24 + 4 + 3 unequal charges on the sphere S² with the long-range repulsion −r

31 classical particles lie on the unit sphere in ℝ³: 24 of kind A with charge q = 1, 4 of kind B with charge q = 3 and 3 of kind C with charge q = 10. A pair at chord distance r has the energy qq′ times −r. Enclose the lowest total energy E₀.

Bounds are rounded outwards (lower ones down, upper ones up). Unless stated otherwise, gaps come from the printed bounds.

With t = x·y = 1 − r²/2, two unit charges have f(t) = −(2 − 2t)^(1/2). The zonal polynomials of S² are P₁ = t, P₂ = (3t² − 1)/2, P₃ = (5t³ − 3t)/2, P₄ = (35t⁴ − 30t² + 3)/8, … By the addition theorem, Σ_ij z_i z_j P_k(t_ij) ≥ 0 for any weights z.

First take z = q. Then any h = Σ c_k P_k ≤ f with c₁, c₂, … ≥ 0 gives E₀ ≥ [4356c₀ − 360h(1)]/2, as Σq = 66 and Σq² = 360. That is the Delsarte–Yudin problem for M = 121/10 ≈ 12.1 equal particles. If their low multipoles vanished, a particle's partners would have Σ t^j = M⟨t^j⟩ − 1, with the uniform average ⟨t^j⟩, that is −1, 3.0333, −1, 1.42, −1, 0.7286, … The best h of degree m touches f at the nodes t of their Gauss or Radau rule, with weights w, and proves 180 Σ w f. The table uses the unrounded t and w.
m | t (w) | f(t) | lower bound
1 | −0.090 (11.1) | −1.477 | −2951
2 | −1 (2.69), 0.201 (8.41) | −2.000, −1.264 | −2882.0
3 | −0.639 (5.19), 0.393 (5.91) | −1.811, −1.102 | −2864.4
4 | −1 (1.02), −0.444 (5.06), 0.451 (5.02) | −2.000, −1.699, −1.048 | −2861.7
5 | −0.984 (1.1), −0.435 (5), 0.452 (5) | −1.992, −1.694, −1.047 | −2861.7

A single h touches f at the same t for all pairs, whatever their charges. Instead give pairs of the kinds a and b their own h_ab = c_ab + Σ G_k[a, b] P_k ≤ f. If the matrices G_k are positive semidefinite, each multipole term T_k = ½ Σ_ij q_i q_j G_k[a_i, a_j] P_k(t_ij) is nonnegative, and E is a constant plus Σ_pairs qq′(f − h_ab) + Σ T_k. A certificate of degree 3, checked in interval arithmetic, is
h_AA = −1.34845 + 0.7815 P₁ + 0.1596 P₂ + 0.0608 P₃
h_AB = −1.34787 + 0.7767 P₁ + 0.1549 P₂ + 0.0523 P₃
h_AC = −1.35234 + 0.7524 P₁ + 0.1266 P₂ + 0.0272 P₃
h_BB = −1.34798 + 0.772 P₁ + 0.1506 P₂ + 0.0451 P₃
h_BC = −1.35391 + 0.7478 P₁ + 0.123 P₂ + 0.0234 P₃
h_CC = −1.36398 + 0.7244 P₁ + 0.1005 P₂ + 0.0122 P₃
The G_k pass an exact positivity test, with determinants 5.5×10⁻¹⁰, 5.8×10⁻¹⁰, 2.1×10⁻¹⁰. The constant is qq′c_ab for each pair, less ½q² Σ_k G_k[a, a] for each particle:
E₀ ≥ 276 × (−1.34845) + 288 × (−1.34787) + 720 × (−1.35234) + 54 × (−1.34798) + 360 × (−1.35391) + 300 × (−1.36398) − 12 × 1.0019 − 18 × 0.9677 − 150 × 0.8371 = −2858.44248.

Semidefinite programs give the best certificates. The middle columns are the dual optimum's nearest shell with at least 0.05 partners, as t (partners), and are uncertified.
degree | A around A | A around B | A around C | B around B | B around C | C around C | lower bound | seconds
1 | 0.06 (23) | 0.031 (24) | −0.099 (24) | 0.001 (3) | −0.134 (4) | −0.286 (2) | −2946.4 | 0.09
2 | 0.407 (18.62) | 0.366 (20.35) | 0.17 (16.16) | 0.323 (1.94) | 0.12 (2.89) | −0.114 (2) | −2877.7 | 0.1
3 | 0.648 (14.49) | 0.601 (11.11) | 0.287 (12.02) | 0.553 (1.77) | 0.244 (2.65) | −0.02 (1.59) | −2858.38 | 0.1
6 | 0.83 (8.33) | 0.758 (6.92) | 0.393 (5.58) | 0.693 (0.51) | 0.328 (2.27) | 0.028 (1.98) | −2850.99 | 0.3
10 | 0.895 (5.05) | 0.794 (4.49) | 0.41 (3.4) | 0.711 (0.61) | 0.338 (2.56) | 0.052 (2) | −2850.121 | 0.6
16 | 0.902 (4.53) | 0.804 (3.65) | 0.416 (2.98) | 0.726 (0.66) | 0.345 (2.61) | 0.051 (2) | −2850.069 | 1.2
24 | 0.903 (4.46) | 0.804 (3.63) | 0.416 (2.98) | 0.725 (0.66) | 0.345 (2.61) | 0.051 (2) | −2850.067 | 2.1

The best of 800 numerical descents (point group C1) has its nearest pairs in these ranges (up to four in a row).
pairs | t (partners) | energy of all such pairs
A around A | 0.94 to 0.83 (4.5), 0.77 to −0.63 (18.33), −0.76 to −0.8 (0.17) | −285.778
A around B | 0.84 to 0.75 (3.5), 0.65 to 0.4 (5), 0.28 to 0.05 (5.25), −0.01 to −0.03 (0.5) | −372.205
A around C | 0.49 to 0.43 (2.67), 0.13 to 0.06 (3), −0.04 (0.33), −0.14 to −0.37 (6) | −1175.989
B around B | 0.72 (0.5), 0.09 (0.5), −0.48 to −0.53 (1.5), −0.76 (0.5) | −82.400
B around C | 0.38 to 0.34 (2.33), −0.36 (0.33), −0.83 to −0.87 (1.33) | −516.763
C around C | 0.04 to 0.03 (2) | −416.808
So −2850.067 ≤ E₀ ≤ −2849.943. Relative to the correlation energy (the 185.9 saved over random positions), the gap is 6.3% with a single h of degree 5, and with matrices 52% at degree 1, 15% at 2, 4.5% at 3, 0.56% at 6, 0.096% at 10, 0.068% at 16 and 0.067% at 24.

From unrounded values, the last gap comes from T₇ (18%), f − h on AC pairs (12%), T₆ (11%), T₃ (9%) and other terms, each no larger (50% in all). In the degree-24 certificate, the top eigenvectors of G₁, G₂, …, times the charges, weight a C 9.54, 7.36, 3.84, 0.31, −1.86, −2.06 times as much as an A, against the charge ratio 10.